A correlation in the four-state Potts ferromagnet on the diamond lattice

The infinite diamond lattice has sites A and B in each cell (x,y,z). The bonds are A–B, A–B(−1,0,0), A–B(0,−1,0), A–B(0,0,−1) and their translates, where a bare letter means cell 0. Each site has one of the colours a, b, c, d, and δᵢⱼ is 1 for equal colours and 0 otherwise. The Boltzmann weight has a factor (3/2)^δᵢⱼ for each bond. Bound ⟨δᵢⱼ⟩ on sites A and B(−1,0,0), averaged over the lattice's symmetries, in any periodic Gibbs state.

Bounds are rounded outwards (lower ones down, upper ones up), and the gaps between them come from the printed numbers.

Averaging over lattice symmetries and permuting the colours keeps a state Gibbs. In a Gibbs state any finite set of free sites has Boltzmann probabilities given its boundary (the Dobrushin–Lanford–Ruelle equations), but the boundary's distribution is unknown. So any quantity's average lies between its least and greatest conditional mean, and terms that average to zero by symmetry may be added to it first. The tables give these conditional means, with one boundary state for each distinct row of means, and in each ⟨X⟩ is the wanted average.

Let site 0 = A be free, with the boundary 1 = B, 2 = B(−1,0,0), 3 = B(0,−1,0), 4 = B(0,0,−1). Take X = (δ₀₁ + δ₀₂ + δ₀₃ + δ₀₄)/4.
boundary | odds a:b:c:d | X
aaaa | 81:16:16:16 | 27/43
aaab | 27:12:8:8 | 93/220
aabb | 9:9:4:4 | 9/26
aabc | 9:6:6:4 | 3/10
abcd | 1:1:1:1 | 1/4
X is least at abcd, so ⟨X⟩ ≥ 1/4. X is greatest at aaaa, so ⟨X⟩ ≤ 27/43.

Let sites 0 = B(−1,0,0) and 1 = A be free, with the boundary 2 = A(−1,0,0), 3 = A(−1,1,0), 4 = A(−1,0,1), 5 = B, 6 = B(0,−1,0), 7 = B(0,0,−1). Take X = δ₀₁, Y = (δ₀₂ + δ₀₃ + δ₀₄ + δ₁₅ + δ₁₆ + δ₁₇)/6, V = (δ₀₅ + δ₀₆ + δ₀₇ + δ₁₂ + δ₁₃ + δ₁₄)/6 and W = (δ₂₃ + δ₂₄ + δ₃₄ + δ₅₆ + δ₅₇ + δ₆₇)/6. By symmetry ⟨X⟩ = ⟨Y⟩ and ⟨V⟩ = ⟨W⟩.
boundary | X | Y | V | W | X + (1/2)(X − Y) − (2/11)(V − W) | X + (43/44)(X − Y) − (4/41)(V − W)
aaaaaa | 0.45125 | 0.56884 | 0.56884 | 1 | 0.471 | 0.3784
aaaaab | 0.3943 | 67/146 | 0.4239 | 2/3 | 0.406 | 0.355
aaaabb | 0.338 | 0.439 | 0.290 | 2/3 | 0.356 | 0.276
aaaabc | 0.3433 | 0.4041 | 0.2941 | 1/2 | 0.350 | 0.304
aaabbb | 0.2916 | 0.5154 | 12/67 | 1 | 0.329 | 0.153
aaabbc | 0.2993 | 0.4279 | 0.1819 | 2/3 | 0.323 | 0.221
aaabcd | 63/208 | 163/416 | 0.183 | 1/2 | 0.316 | 0.247
aabaab | 0.3703 | 0.3596 | 0.3596 | 1/3 | 0.371 | 0.378
aabaac | 145/401 | 0.357 | 0.332 | 1/3 | 0.364 | 0.366
aababb | 210/599 | 211/599 | 188/599 | 1/3 | 0.353 | 0.351
aababc | 195/571 | 0.3126 | 0.2805 | 1/6 | 0.335 | 0.359
aabacc | 65/198 | 137/396 | 74/297 | 1/3 | 0.335 | 0.319
aabacd | 189/569 | 0.310 | 0.252 | 1/6 | 0.328 | 0.345
aabbcc | 62/197 | 202/591 | 0.212 | 1/3 | 0.323 | 0.300
aabbcd | 90/283 | 173/566 | 121/566 | 1/6 | 0.3156 | 0.326
aabccd | 180/589 | 200/589 | 108/589 | 1/3 | 0.316 | 0.287
abcabc | 31/91 | 25/91 | 25/91 | 0 | 0.324 | 0.378
abcabd | 45/136 | 37/136 | 25/102 | 0 | 0.316 | 0.364
X + (1/2)(X − Y) − (2/11)(V − W) is least at aabbcd, so ⟨X⟩ ≥ 0.3156. X + (43/44)(X − Y) − (4/41)(V − W) is greatest at aaaaaa, so ⟨X⟩ ≤ 0.3784.

Using every such identity gives a linear program for the boundary states' probabilities. Each row below adds one set of free sites, which replaces any that it contains. Gaps are relative to |⟨δᵢⱼ⟩ − 1/4|, the distance from random states, which is 0.0865 at the last row's midpoint.
region added | unknowns | ⟨δᵢⱼ⟩ ≥ | ⟨δᵢⱼ⟩ ≤ | gap | time
each single site | 5 | 0.250 | 0.628 | 437% | <0.01 s
B(−1,0,0), A | 33 | 0.315 | 0.379 | 74% | 0.01 s
B(0,−1,0), A(1,−1,0), A | 779 | 0.327 | 0.346 | 22% | 2 s

In row 2, the range is [0.291, 0.452] from one region and its own symmetries alone, the same with identities between single sites and [0.315, 0.379] with those between pairs. With the weight (3/2)^(δᵢⱼ) changed to w^(δᵢⱼ), row 2 gives [0.273, 0.279] at w = 8/7, [0.288, 0.305] at w = 5/4, [0.349, 0.590] at w = 2 and [0.381, 0.897] at w = 3.